A spin-3 Bose gas with collision energies 0, 1, 1, 3: bounds for all particle numbers

N bosons of spin f = 3 share one spatial mode, so each has 7 states. With n_F the number of pairs of total spin F = 0, 2, 4, 6,
H = n₂ + n₄ + 3 n₆.
Bound the ground-state energy E_N for every N, and the energy per pair e = lim 2E_N/N².

Bounds are rounded outwards (lower ones down, upper ones up).

The energy per pair is linear in the fractions x_F of pairs with each F, and any condensate bounds it from above. In one Zeeman state the x_F are squared Clebsch–Gordan coefficients, and the energies are about 3 for |3⟩, 2.091 for |2⟩, 1.909 for |1⟩ and 1.723 for |0⟩. The lowest has x = (1/7, 4/21, 18/77, 100/231). Among all superpositions of two Zeeman states, the following have the two lowest interior minima. The state √p |2⟩ + √(1 − p) |−2⟩ has (23/11) p² + (23/11) (1 − p)² + (134/77) p(1 − p), which is 114/77 ≤ 1.481 at p = 1/2. The state √p |3⟩ + √(1 − p) |0⟩ has 3 p² + (398/231) (1 − p)² + (30/11) p(1 − p), which is 8409/5071 ≤ 1.659 at p = 83/461. A search over all 7 amplitudes finds nothing below the best of these, so e ≤ 1.481, with x ≈ (0.143, 0, 0.545, 0.312).

For k = 1, …, 6, the rank-k multipole's square, N + 2 Σ R_k(F) n_F with the 6j symbol R_k(F) = 7{3 3 F; 3 3 k}, isn't negative. So G_k = Σ R_k(F) x_F ≥ −1/(N − 1), which tends to 0. Minimizing over the x_F under such conditions bounds e from below. Start from e ≥ 0 at x₀ = 1, and each time impose the violated one that gains most.
1. G₁ = (−12 x₀ − 9 x₂ − 2 x₄ + 9 x₆)/12 is −1 there. Imposing G₁ ≥ 0 gives e ≥ 1.363, at x₄ = 9/11 and x₆ = 2/11. In its place, G₃ (which was −1.0) would give 0.857 and G₅ (which was −1.0) would give 0.705.
2. G₂ = (60 x₀ + 19 x₂ − 30 x₄ + 25 x₆)/60 is −1/3 there. Imposing G₂ ≥ 0 gives e ≥ 1.480, at x₀ = 1/7, x₄ = 6/11 and x₆ = 24/77.
All 6 now hold. As Σ x_F = 1,
x₂ + x₄ + 3 x₆ = 114/77 + (141/77) G₁ + (27/77) G₂ + (43/55) x₂,
so for every N, (114/77) N(N − 1) − (24/11) N ≤ 2E_N ≤ (114/77) N(N − 1).

The two sides meet: e = 114/77, against a mean of 53/28 over all pair states. So the condensate √(1/2) |2⟩ + √(1/2) |−2⟩ is a global minimum, and any other also has G₁ = G₂ = x₂ = 0. Unrounded, the best condensate has G₁ = 0, G₂ = 0, G₃ = 0, G₄ ≈ 0.42, G₅ = 0, G₆ ≈ 0.17.

At finite N, the bounds on E_N are:
N | ≥ (same certificate) | ≥ (linear program at this N) | ≤ (diagonalization) | ≤ (condensate)
8 | 32.7 | 32.7 | 34.1 | 41.5
9 | 43.4 | 43.4 | 45.9 | 53.3
12 | 84.6 | 84.6 | 86.6 | 97.8
16 | 160.2 | 160.2 | 162.8 | 177.7
24 | 382.4 | 382.4 | 386.3 | 408.7